A two-electron quantum dot, between two solvable couplings

Two electrons in ℝ² have H = ½(p₁² + p₂² + r₁² + r₂²) + V in oscillator units, with V = 2/r at distance r. In effective atomic units that is ω = 1/4. E is the lowest level with relative angular momentum 1 (a triplet) and an unexcited centre of mass.

Bounds are rounded outwards (lower ones down, upper ones up), and λ's fraction of the way between the solvable couplings is rounded down. Relative errors come from the printed numbers.

Write the state as f(r) times the free r exp(−r²/4). On f, H = 3 + K + V, and means ⟨…⟩ have the weight r³ exp(−r²/2). Here Krᵏ = k rᵏ − k(k + 2) rᵏ⁻². With V = λ/r and ε = E − 3, f = Σcₖrᵏ needs k(k + 2)cₖ = λcₖ₋₁ + (k − 2 − ε)cₖ₋₂, with c₀ = 1.

To end at degree 1 the series needs ε = 1, and then c₁ = (1/3)λ and c₂ = −1/8 + (1/24)λ². The largest zero of c₂, λ² = 3, λ ≈ 1.73205, gives the nodeless ground state f ≈ 1 + 0.5774r.

To end at degree 2 the series needs ε = 2, and then c₁ = (1/3)λ, c₂ = −1/4 + (1/24)λ² and c₃ = −(7/180)λ + (1/360)λ³. The largest zero of c₃, λ² = 14, λ ≈ 3.74166, gives likewise f ≈ 1 + 1.247r + 0.3333r².

ε(λ) is concave, being a minimum of linear functions, and λ = 2 lies at least 0.13333 of the way from 1.73205 to 3.74166, so ε ≥ 1 + 0.13333 ≥ 1.1333. The two exact states, used as trial states, give the tangents 1 + 0.26795 × 0.53462 ≤ 1.1433 and 2 − 1.74166 × 0.46563 ≤ 1.1891, whose slopes are their means of 1/r. The chord can be rescaled. Give the first problem 0.88 of the relative kinetic energy and 0.805 of the trap, and the second the rest. They use 1.73205(0.88³ × 0.805)^¼ + 3.74166(0.12³ × 0.195)^¼ ≈ 1.9976 of λ, so ε ≥ 3√(0.88 × 0.805) + 4√(0.12 × 0.195) − 2 ≥ 1.1368.

At λ = 2 itself, take ε = 1.09, the best from a scan, and stop at degree 2, working with exact coefficients and rounding only for display:
f ≈ 1 + (2/3)r + 0.030417r²
(K + V − 1.09)f ≈ 0.0008333r + 0.02768r².
Both are positive, so Barta gives ε ≥ 1.09.
With 1.334 and degree 1:
f ≈ 1 + (2/3)r
(K + V − 1.334)f ≈ −0.0006667 − 0.2227r.
Their signs differ everywhere, so the mean energy is lower and ε ≤ 1.334.

⟨Krᵏ⟩ = 0 and ⟨r⟩ = μ = (3/2)√(π/2) ≈ 1.879971 give ⟨r²⟩ = 4, ⟨r³⟩ = 5μ and ⟨r⁴⟩ = 24. So Barta's unrounded f has ⟨f²⟩ ≈ 5.9312, mean 1.09 + 0.05199709 and variance 0.00047000. The series ends at degree 3 with one change of sign at λ ≈ 1.929, where the second level is therefore at least 3, and it rises with λ, so Temple subtracts 0.00047000/(3 − 1.14199709).

Against the estimate ε ≈ 1.14175182 from 14 powers:
method | ε | relative error
chord | ≥ 1.1333 | 0.74%
rescaled chord | ≥ 1.1368 | 0.43%
series of degree 2 | ≥ 1.09 | 4.5%
Temple | ≥ 1.1417441 | 0.00068%
better tangent | ≤ 1.1433 | 0.14%
series of degree 1 | ≤ 1.334 | 17%
mean of Barta's f | ≤ 1.14200 | 0.022%
Hence 4.1417441 ≤ E ≤ 4.14200.